Stacking of close-packed layers, with J₁, J₂, J₃, J₄ and J₅

An infinite stack of close-packed layers has each layer in position A, B or C, unlike the one below. Let σᵢ = +1 if the step to layer i is A→B, B→C or C→A, and −1 otherwise. The energy is the sum over i of w = −J₁σᵢ₋₁σᵢ − J₂σᵢ₋₂σᵢ − J₃σᵢ₋₃σᵢ − J₄σᵢ₋₄σᵢ − J₅σᵢ₋₅σᵢ. Bound the least energy per layer, E₀, over all sequences, for (J₁, J₂, J₃, J₄, J₅) = (−1, −2, 3, −2, 4), (−5, −1, −3, −3, 2) and (2, −3, −3, 1, −1).

Call a layer h if its two neighbours have the same position, and c otherwise. Then σ changes sign exactly at the h layers, so the letters fix every term. A sequence is a walk v → v′ on 16 states, the last four symbols, and w(x) is the cost of appending x. For any function u, u(v′) − u(v) telescopes, so E₀ ≥ min [w + u(v′) − u(v)] over all steps. Any cycle's mean cost is an upper bound, and the best u reaches the minimum mean cycle.

For (−1, −2, 3, −2, 4), no step is cheaper than appending h to hhhc, so E₀ ≥ −1 − 2 − 3 − 2 − 4 = −12. Howard's policy iteration chooses one step p from each state, at first the cheapest. It keeps the best cycle, reroutes the states that miss it, and solves u(v) = w − (cycle mean) + u(v′) along p. The next round takes the steps of least w + u(v′). The table gives each round's p, after rerouting, and its u.

v | w(c) | w(h) | p₁ | u₁ | p₂ | u₂
cccc | −2 | 2 | h | 14 | h | 14
ccch | 4 | −4 | h | 6 | h | 6
cchc | 8 | −8 | h | 8 | h | 8
cchh | −6 | 6 | c | 4 | c | 4
chcc | 2 | −2 | h | 14 | h | 14
chch | 0 | 0 | h | 10 | h | 10
chhc | 4 | −4 | h | 4 | h | 4
chhh | −2 | 2 | c | 0 | c | 0
hccc | 6 | −6 | h | 6 | h | 6
hcch | −4 | 4 | c | 10 | c | 10
hchc | 0 | 0 | c | 20 | h | 16
hchh | 2 | −2 | h | 4 | h | 4
hhcc | −6 | 6 | c | 6 | c | 6
hhch | 8 | −8 | h | 2 | h | 2
hhhc | 12 | −12 | h | −4 | h | −4
hhhh | −10 | 10 | c | −8 | c | −8

Gaps are relative to the full range of the energy per layer, from the minimum to the maximum mean cycle, 16.
Round 1: repeating (chhh) = 8H gives E₀ ≤ −6. The worst step, hchc → chch, gives E₀ ≥ 10 − 20 = −10, a gap of 25%.
Round 2: repeating (chhh) = 8H gives E₀ ≤ −6. Take u = u₂. Then no excess Δ = w + u(v′) − u(v) + 6 is negative:

v | u | Δ(c) | Δ(h)
cccc | 14 | 4 | 0
ccch | 6 | 12 | 0
cchc | 8 | 20 | 0
cchh | 4 | 0 | 8
chcc | 14 | 0 | 0
chch | 10 | 12 | 0
chhc | 4 | 12 | 0
chhh | 0 | 0 | 0
hccc | 6 | 20 | 0
hcch | 10 | 0 | 4
hchc | 16 | 4 | 0
hchh | 4 | 8 | 0
hhcc | 6 | 0 | 16
hhch | 2 | 28 | 0
hhhc | −4 | 28 | 0
hhhh | −8 | 0 | 16

Δ vanishes along chhh → hhhc → hhch → hchh → chhh, which repeats (chhh), the polytype 8H with layers ABCBCBAB, so E₀ = (J₁ − J₃ + 2J₄ − J₅)/2 = −6. Other cycles, such as (chhhh) = 15R, have no excess either. In all, 6 steps on 5 states lie on such cycles. The largest eigenvalue of their adjacency matrix is the root 1.1673 of x⁵ − x − 1, whose logarithm, 0.155, is the residual entropy per layer. Now vary J₃ alone. As E₀ is concave, certificates at the crossings and limits (not shown) prove the whole table.

a ground state | E₀ | range
(cch) = 6H | (3J₃ − 7)/3 | J₃ ≤ −17/3
(cchch) = 15R | (3J₃ − 23)/5 | −17/3 ≤ J₃ ≤ −1
(chhhh) = 15R | (−27 − J₃)/5 | −1 ≤ J₃ ≤ 3
(chhh) = 8H | (−9 − J₃)/2 | 3 ≤ J₃ ≤ 25/3
(chh) = 9R | (−1 − 3J₃)/3 | J₃ ≥ 25/3

For (−5, −1, −3, −3, 2), no step is cheaper than appending h to hccc, so E₀ ≥ −5 − 1 − 3 − 3 − 2 = −14.

v | w(c) | w(h) | p₁ | u₁ | p₂ | u₂ | p₃ | u₃
cccc | 10 | −10 | h | −20 | h | −1 | h | 0
ccch | 0 | 0 | c | −12 | c | 4 | h | 4
cchc | 2 | −2 | h | −14 | h | −1 | h | 2
cchh | 8 | −8 | h | −10 | h | −3 | h | −2
chcc | 8 | −8 | h | −22 | h | −3 | h | 2
chch | 2 | −2 | h | −14 | h | −4 | h | −2
chhc | 4 | −4 | h | −20 | h | −7 | h | −4
chhh | 6 | −6 | h | −4 | c | 0 | h | 0
hccc | 14 | −14 | h | −24 | h | −5 | h | −4
hcch | −4 | 4 | c | −16 | c | 0 | c | 4
hchc | −2 | 2 | c | −22 | c | 0 | c | 6
hchh | 12 | −12 | h | −14 | h | −7 | h | −6
hhcc | 4 | −4 | h | −18 | h | 1 | h | 6
hhch | 6 | −6 | h | −18 | h | −8 | h | −6
hhhc | 8 | −8 | h | −24 | h | −11 | h | −8
hhhh | 2 | −2 | h | 0 | c | −4 | c | 0

Gaps are relative to the full range, 16.
Round 1: repeating (h) = 2H gives E₀ ≤ −2. The worst step, hhhh → hhhc, gives E₀ ≥ 2 − 24 = −22, a gap of 125%.
Round 2: repeating (chhh) = 8H gives E₀ ≤ −5. The worst step, chhh → hhhh, gives E₀ ≥ −6 − 4 = −10, a gap of 31%.
Round 3: repeating (hchhh) = 15R gives E₀ ≤ −6. Take u = u₃. Then no excess Δ = w + u(v′) − u(v) + 6 is negative:

v | u | Δ(c) | Δ(h)
cccc | 0 | 16 | 0
ccch | 4 | 4 | 0
cchc | 2 | 8 | 0
cchh | −2 | 12 | 0
chcc | 2 | 8 | 0
chch | −2 | 16 | 0
chhc | −4 | 20 | 0
chhh | 0 | 4 | 0
hccc | −4 | 24 | 0
hcch | 4 | 0 | 4
hchc | 6 | 0 | 0
hchh | −6 | 20 | 0
hhcc | 6 | 0 | 0
hhch | −6 | 24 | 0
hhhc | −8 | 28 | 0
hhhh | 0 | 0 | 4

Δ vanishes along hhhh → hhhc → hhch → hchh → chhh → hhhh, which repeats (chhhh), the polytype 15R with layers ABCBCBCACACABAB, so E₀ = (3J₁ − J₂ − J₃ + 3J₄ − 5J₅)/5 = −6. No other cycle ties. A cheapest fault, …(chhhh) h (chhhh)…, pays 4 on hhhh → hhhh. Now vary J₂ alone.

a ground state | E₀ | range
(ch) = 4H | 3 + J₂ | J₂ ≤ −13
(cchch) = 15R | (3J₂ − 11)/5 | −13 ≤ J₂ ≤ −5
(chhhh) = 15R | (−31 − J₂)/5 | −5 ≤ J₂ ≤ 4
(h) = 2H | −3 − J₂ | J₂ ≥ 4

For (2, −3, −3, 1, −1), no step is cheaper than appending c to hhch, so E₀ ≥ −2 − 3 − 3 − 1 − 1 = −10.

v | w(c) | w(h) | p₁ | u₁
cccc | 4 | −4 | h | −4
ccch | −8 | 8 | c | −4
cchc | −2 | 2 | c | 0
cchh | −2 | 2 | c | 0
chcc | 4 | −4 | h | −2
chch | −8 | 8 | c | −2
chhc | −2 | 2 | c | −2
chhh | −2 | 2 | c | −2
hccc | 2 | −2 | h | −2
hcch | −6 | 6 | c | −2
hchc | 0 | 0 | c | 2
hchh | −4 | 4 | c | −2
hhcc | 6 | −6 | h | −4
hhch | −10 | 10 | c | −4
hhhc | −4 | 4 | c | −4
hhhh | 0 | 0 | c | 0

Round 1: repeating (chc) = 6H gives E₀ ≤ −4. Take u = u₁. Then no excess Δ = w + u(v′) − u(v) + 4 is negative:

v | u | Δ(c) | Δ(h)
cccc | −4 | 8 | 0
ccch | −4 | 0 | 16
cchc | 0 | 0 | 4
cchh | 0 | 0 | 4
chcc | −2 | 8 | 0
chch | −2 | 0 | 12
chhc | −2 | 0 | 4
chhh | −2 | 0 | 8
hccc | −2 | 4 | 0
hcch | −2 | 0 | 12
hchc | 2 | 0 | 0
hchh | −2 | 0 | 8
hhcc | −4 | 12 | 0
hhch | −4 | 0 | 16
hhhc | −4 | 0 | 8
hhhh | 0 | 0 | 4

Δ vanishes along chch → hchc → chch, which repeats (ch), the polytype 4H with layers ABCB, so E₀ = J₂ − J₄ = −4. The only other such cycle, (cch) = 6H, shares no state with it, so there is no residual entropy. Now vary J₅ alone.

a ground state | E₀ | range
(cccch) = 10H | (5J₅ − 3)/5 | J₅ ≤ −17/5
(ch) = 4H | −4 | −17/5 ≤ J₅ ≤ −1
(cch) = 6H | (−13 − J₅)/3 | −1 ≤ J₅ ≤ 1/5
(cchch) = 15R | (−21 − 5J₅)/5 | J₅ ≥ 1/5